Frustrating spins 1/2 and 1 on a 2×5 grid

Sites 1, 2, 4, 6, 7, 9 have spin s = 1; sites 3, 5, 8, 10 have spin s = 1/2. H = Σ J Sᵢ·Sⱼ over 13 bonds:
J = 1 on 2–3, 3–4, 4–5, 7–8, 8–9, 9–10
J = −1 on 1–2, 3–8, 4–9, 6–7
J = x on 1–6, 2–7, 5–10
As x rises from 0, bound the first point x* at which the ground state's total spin changes.

Bounds are rounded outwards (lower ones down, upper ones up), and the intercepts and slopes of the states' lines are rounded up. Percentages come from the printed bounds.

Write H = A + xB. For x ≤ 0, Lieb–Mattis applies to the sublattices {1,2,4,6,7,9} and {3,5,8,10}, of spins 6×1 = 6 and 4×1/2 = 2, so S = 4. Let E be the lowest energy with S = 4, and F that of the other 8 sectors. Certified diagonalization (0.2 s) gives, at x = 0:
S | multiplets | energy ≥ | slope ⟨B⟩ ≤
0 | 178 | −7.033 | −2.594
1 | 450 | −7.146 | −2.260
2 | 530 | −7.280 | −1.361
3 | 435 | −7.414 | 0.097
4 | 267 | −7.544 | 2.114
5 | 123 | −6.499 | 2.183
6 | 41 | −5.132 | 2.192
7 | 9 | −2.827 | 2.251
The one sector left out has energy ≥ −0.251.

Split B into solvable pieces:
  S₁·S₆ ≥ −1×(1 + 1) = −2
  S₂·S₇ ≥ −1×(1 + 1) = −2
  S₅·S₁₀ ≥ −(1/2)×(1/2 + 1) = −0.75
So B ≥ −2 − 2 − 0.75 = −4.75. By Weyl, F ≥ −7.414 − 4.75x while E's state at x = 0 gives E ≤ −7.543 + 2.114x, so x* ≥ 0.129/6.864 ≥ 0.0187.

E and F are concave, so they lie above their chords and below their states' lines ⟨A⟩ + x⟨B⟩. The spin holds while one of E's lines is under F's chords, and has changed once one of F's lines is under E's chords. A coarse scan first finds the spin changed at x = 0.5, so start there.
x = 0.5: E ≥ −6.536 with line −7.244 + 1.418x, and F ≥ −8.448 (S = 0) with line −6.936 − 3.021x.
  −7.543 + 2.114x minus F's chord is −0.129 at 0 and 1.962 at 0.5, so x* ≥ 0.5×0.129/2.091 ≥ 0.030.
  S = 3's line from x = 0, −7.413 + 0.097x, minus E's chord is 0.131 at 0 and −0.8285 at 0.5, so x* ≤ 0.5×0.131/0.9595 ≤ 0.069.
x = 0.05: E ≥ −7.439 with line −7.543 + 2.106x, and F ≥ −7.409 (S = 3) with line −7.413 + 0.089x.
  [0, 0.05] is safe: at worst, at 0.05, −7.437 < −7.409.
  −7.543 + 2.106x minus F's chord is −0.0287 at 0.05 and 1.958 at 0.5, so x* ≥ 0.05 + 0.45×0.0287/1.9867 ≥ 0.0565.
  −7.413 + 0.089x minus E's chord is 0.03045 at 0.05 and −0.8325 at 0.5, so x* ≤ 0.05 + 0.45×0.03045/0.86295 ≤ 0.0659.
x = 0.07: E ≥ −7.396 with line −7.5431 + 2.1028x, and F ≥ −7.407 (S = 3) with line −7.4128 + 0.0844x.
  −7.5431 + 2.1028x minus F's chord is −0.02896 at 0.05 and 0.011096 at 0.07, so x* ≥ 0.05 + 0.02×0.02896/0.040056 ≥ 0.06445.
  −7.4128 + 0.0844x minus E's chord is 0.03042 at 0.05 and −0.010892 at 0.07, so x* ≤ 0.05 + 0.02×0.03042/0.041312 ≤ 0.06473.
x = 0.0646: E ≥ −7.4074 with line −7.5432 + 2.1037x, and F ≥ −7.4074 (S = 3) with line −7.4129 + 0.0854x.
  −7.5432 + 2.1037x minus F's chord is −0.029015 at 0.05 and 0.00009902 at 0.0646, so x* ≥ 0.05 + 0.0146×0.029015/0.02911402 ≥ 0.06455.
  −7.4129 + 0.0854x minus E's chord is 0.00001684 at 0.0646 and −0.010922 at 0.07, so x* ≤ 0.0646 + 0.0054×0.00001684/0.01093884 ≤ 0.06461.

So 0.06455 ≤ x* ≤ 0.06461. The width is 0.093% of the lower end, and Weyl's bound reached 29% of that end. To first order in x, S = 3 would cross at (−7.414 + 7.544)/(2.114 − 0.097) ≈ 0.0645. Classical spins start to cant near 0.0739. Further diagonalization finds a ground state with S = 3 at x = 0.0648; S = 0 at x = 0.5, 1 and 1.5; S = 1 at x = 2, 3, 5 and 10.